Two coupled potential curves

(a) A particle on the line with two internal states has H = −d²/dx² + [[V₁, C], [C, V₂]] (ħ²/2m = 1), with V₁ = 4x² + x, V₂ = x² − 6x and C = 2x. Enclose its lowest energy E₀.
(b) As in (a), with V₂ = x² − 6x + 2.

Bounds are rounded outwards (lower ones down, upper ones up). Gaps and percentages come from the rounded numbers as printed.

(a) Each channel obeys −d²/dx² ≥ W′ − W² with a W of its own. So with Uᵢ = Vᵢ + Wᵢ′ − Wᵢ², H ≥ E if U₁ > E and (U₁ − E)(U₂ − E) ≥ C² everywhere.

Take W₁ = W₂ = 4x/5 − 12/5, and E = −9. Then
  U₁ − E = 84x²/25 + 121x/25 + 101/25 = (84/25)(x + 121/168)² + 3859/1680
  U₂ − E = 9x²/25 − 54x/25 + 101/25
  (U₁ − E)(U₂ − E) − C² = 756x⁴/625 − 3447x³/625 + 359x²/625 + 6767x/625 + 10201/625 = (756/625)(x² − 383x/168 − 8/3)² + (2069/2800)(x − 5432/2069)² + 27173/10345
so E₀ ≥ −9.

Upper bound. Put exp(−a(x − bᵢ)²/2) in channel i, with overlap exp(−a(b₁ − b₂)²/4). For a = 1, b₁ = 11/4 and b₂ = 3, the channels' energies are 1/2 + 2 + 33 = 71/2 and 1/2 + 1/2 − 9 = −8, and their coupling is 23e^(−1/64)/4. So E₀ ≤ 55/4 − √((87/4)² + 529e^(−1/32)/16) < −8.7246.

So −9.0000 ≤ E₀ ≤ −8.7246, a gap of 27% of the height above the lower adiabatic curve's minimum (1.01). Numerically (uncertified) E₀ ≈ −8.73069. On the same scale the lower bound misses it by 27%, and the upper by 0.60%.

(b) Take W₁ = W₂ = 3x/4 − 9/4, and E = −71/10. Then
  U₁ − E = 55x²/16 + 35x/8 + 223/80 = (55/16)(x + 7/11)² + 307/220
  U₂ − E = 7x²/16 − 21x/8 + 383/80
  (U₁ − E)(U₂ − E) − C² = 385x⁴/256 − 455x³/64 + 1403x²/640 + 4361x/320 + 85409/6400 = (385/256)(x² − 26x/11 − 11/5)² + (1127/6752)(x − 211/35)² + 44651x²/185680
so E₀ ≥ −71/10 = −7.1.

For a = 1, b₁ = 8/3 and b₂ = 3, the channels' energies are 1/2 + 2 + 280/9 = 605/18 and 1/2 + 1/2 − 7 = −6, and their coupling is 17e^(−1/36)/3. So E₀ ≤ 497/36 − √((713/36)² + 289e^(−1/18)/9) < −6.752.

So −7.100 ≤ E₀ ≤ −6.752, a gap of 34% of the height above the lower adiabatic curve's minimum (1.01). Numerically (uncertified) E₀ ≈ −6.7627. On the same scale the lower bound misses it by 33%, and the upper by 1.1%.